Classical Heisenberg spins on the compressed body-centred tetragonal lattice, with J₁, J₂, J₃ and J₅

The infinite compressed body-centred tetragonal lattice consists of the integer points (x, y, z) with all three coordinates even or all odd, with metric R² = 2x² + 2y² + z². Each site has a classical unit vector S in three dimensions, and H = Σ J Sᵢ·Sⱼ, counting each pair once, with couplings labelled by symmetry class.

class | R² | example | pairs per site
1 | 4 | (0,0,0) to (0,0,2) | 1
2 | 5 | (0,0,0) to (1,1,1) | 4
3 | 8 | (0,0,0) to (2,0,0) | 2
5 | 13 | (0,0,0) to (1,1,3) | 4

Bound the ground-state energy per site, E₀, for (J₁, J₂, J₃, J₅) = (4, 2, −1, −1), (−6, 5, 5, −1), (12, 10, 5, 8) and (10, 6, −7, −5).

Decimal bounds are rounded outwards (lower ones down, upper ones up). Gaps come from the printed bounds.

The Luttinger–Tisza method relaxes |S| = 1 on every site to ⟨|S|²⟩ = 1 on average. The energy is then a quadratic form in Fourier modes, so E₀ ≥ min λ(k), where λ is Λ = ½ Σ J e^(ik·r), summed over the separations r. Here k·r = ux + vy + wz.
Λ = J₁ cos 2w + 4J₂ cos u cos v cos w + J₃(cos 2u + cos 2v) + 4J₅ cos u cos v cos 3w

Symmetric points of the zone give:
k₁ = (0°, 0°, 0°): J₁ + 4J₂ + 2J₃ + 4J₅
k₂ = (180°, 0°, 0°): J₁ − 4J₂ + 2J₃ − 4J₅
k₃ = (90°, 90°, 0°): J₁ − 2J₃
k₄ = (90°, 0°, 90°): −J₁
k₅ = (90°, 90°, 90°): −J₁ − 2J₃

For (4, 2, −1, −1), in terms of each class's mean C = ⟨Sᵢ·Sⱼ⟩, the energy per site is E = 4C₁ + 8C₂ − 2C₃ − 4C₅ ≥ −18. A squared sum of the spins a, b, c, … of a cluster is never negative, and averaging it over the cluster's symmetry images constrains these means. Brackets give the classes of its pairs. Elaborate squares can do better than simple ones, but are listed only where they match the best bound from λ.
On the triangle a (0,0,0), b (1,1,1), c (0,0,2) [ac in class 1; ab, bc in 2], L₁ = ⟨|a + b + c|²⟩ = 3 + 2C₁ + 4C₂ ≥ 0. So E + 12 = 2L₁ + 2(1 − C₃) + 4(1 − C₅) ≥ 0.
In floating point, λ = 6, −2, 6, −4, −2 at the symmetric points. A numerical search suggests the line k = (0, 0, q). Along it, with t = cos q, λ = −16t³ + 8t² + 20t − 6, which is least at t = −1/2. The least found is −12, at k = (0°, 0°, 120°).
Coplanar spins at azimuth k·r on the site at r, with k = (0°, 0°, 120°), all at polar angle 90° (as whenever none is given), have C = (−1/2, −1/2, 1, 1) and E = −12. So E₀ = −12. Relative to the size of the upper bound, the gaps were 50% (bonds) and 0 (squares). The lower bound used only ⟨|S|²⟩ = 1, so it holds for every mode. The uniform mode has eigenvalue 6, so at magnetization M, E ≥ −12 + 18M², and a field h ≥ 36, which adds −hM, saturates the spins.

For (−6, 5, 5, −1), E = −6C₁ + 20C₂ + 10C₃ − 4C₅ ≥ −40.
On the tetrahedron a (0,0,0), b (2,0,0), c (1,−1,3), d (1,1,3) [ab, cd in 3; ac, ad, bc, bd in 5], ⟨|a + b − c − d|²⟩ = 4 + 4C₃ − 8C₅, so L₂ = 1 + C₃ − 2C₅ ≥ 0.
On the tetrahedron a (0,0,0), b (2,0,0), c (1,−1,1), d (1,1,1) [ac, ad, bc, bd in 2; ab, cd in 3], ⟨|a + b + c + d|²⟩ = 4 + 8C₂ + 4C₃, so L₃ = 1 + 2C₂ + C₃ ≥ 0.
On the parallelogram a (1,1,−1), b (0,0,0), c (1,1,1), d (0,0,2) [ac, bd in 1; ab, bc, cd in 2; ad in 5], ⟨|a + b − c − d|²⟩ = 4 − 4C₁ + 2C₂ − 2C₅, so L₄ = 2 − 2C₁ + C₂ − C₅ ≥ 0. So E + 16 = L₂ + 9L₃ + 2L₄ + 2(1 − C₁) ≥ 0.
Here λ = 20, −12, −16, 6, −4 at the symmetric points. The least found is −16, at k₃.
Collinear spins with k = (90°, 90°, 0°) have C = (1, 0, −1, 0) and E = −16. So E₀ = −16. The gaps were 150% (bonds) and 0 (squares).

For (12, 10, 5, 8), E = 12C₁ + 40C₂ + 10C₃ + 32C₅ ≥ −94.
On (0,0,0), (2,0,0), (1,1,3) [ab in 3; ac, bc in 5], ⟨|a + b + 2c|²⟩ = 6 + 2C₃ + 8C₅, so L₅ = 3 + C₃ + 4C₅ ≥ 0.
On (0,0,−2), (0,0,0), (1,1,1) [ab in 1; bc in 2; ac in 5], ⟨|a + b + 2c|²⟩ = 6 + 2C₁ + 4C₂ + 4C₅, so L₆ = 3 + C₁ + 2C₂ + 2C₅ ≥ 0. So E + 50 = 8L₃ + 2L₅ + 12L₆ ≥ 0.
Here λ = 94, −50, 2, −12, −22 at the symmetric points. The least found is −50, at k₂.
Collinear spins with k = (180°, 0°, 0°) have C = (1, −1, 1, −1) and E = −50. So E₀ = −50. The gaps were 88% (bonds) and 0 (squares).

For (10, 6, −7, −5), E = 10C₁ + 24C₂ − 14C₃ − 20C₅ ≥ −68.
On the tetrahedron a (0,0,0), b (2,0,0), c (1,1,1), d (1,1,3) [cd in 1; ac, bc in 2; ab in 3; ad, bd in 5], L₇ = ⟨|a + b + c − 2d|²⟩ = 7 − 4C₁ + 4C₂ + 2C₃ − 8C₅ ≥ 0. So E + 154/3 = (17/3)L₁ + (1/3)L₇ + (44/3)(1 − C₃) + (52/3)(1 − C₅) ≥ 0.
Here λ = 0, −8, 24, −10, 4 at the symmetric points. A numerical search suggests the line k = (0, 0, q). Along it, with t = cos q, λ = −80t³ + 20t² + 84t − 24, which is least at t = −0.5141. The least found is −51.0283, at k = (0°, 0°, 120.9°). A grid of N steps along each reciprocal period misses at most B(2π/N)²/8, where B sums bounds on Λ's second derivatives in those phases. With B = 151, the grids N = 8, 64, 8192 (refined only where needed, in interval arithmetic) have the least λ = −45.1127, −50.9557, −51.0283, and so prove E₀ ≥ −56.8, −51.14, −51.0284.
Coplanar spins with k = (0°, 0°, 120.9°) have C = (−0.47255, −0.51354, 1, 0.99889) and E ≤ −51.0282. So −51.0284 ≤ E₀ ≤ −51.0282. The gaps were 33% (bonds), 0.60% (squares) and 0.00039% (Luttinger–Tisza, all from the grid and rounding).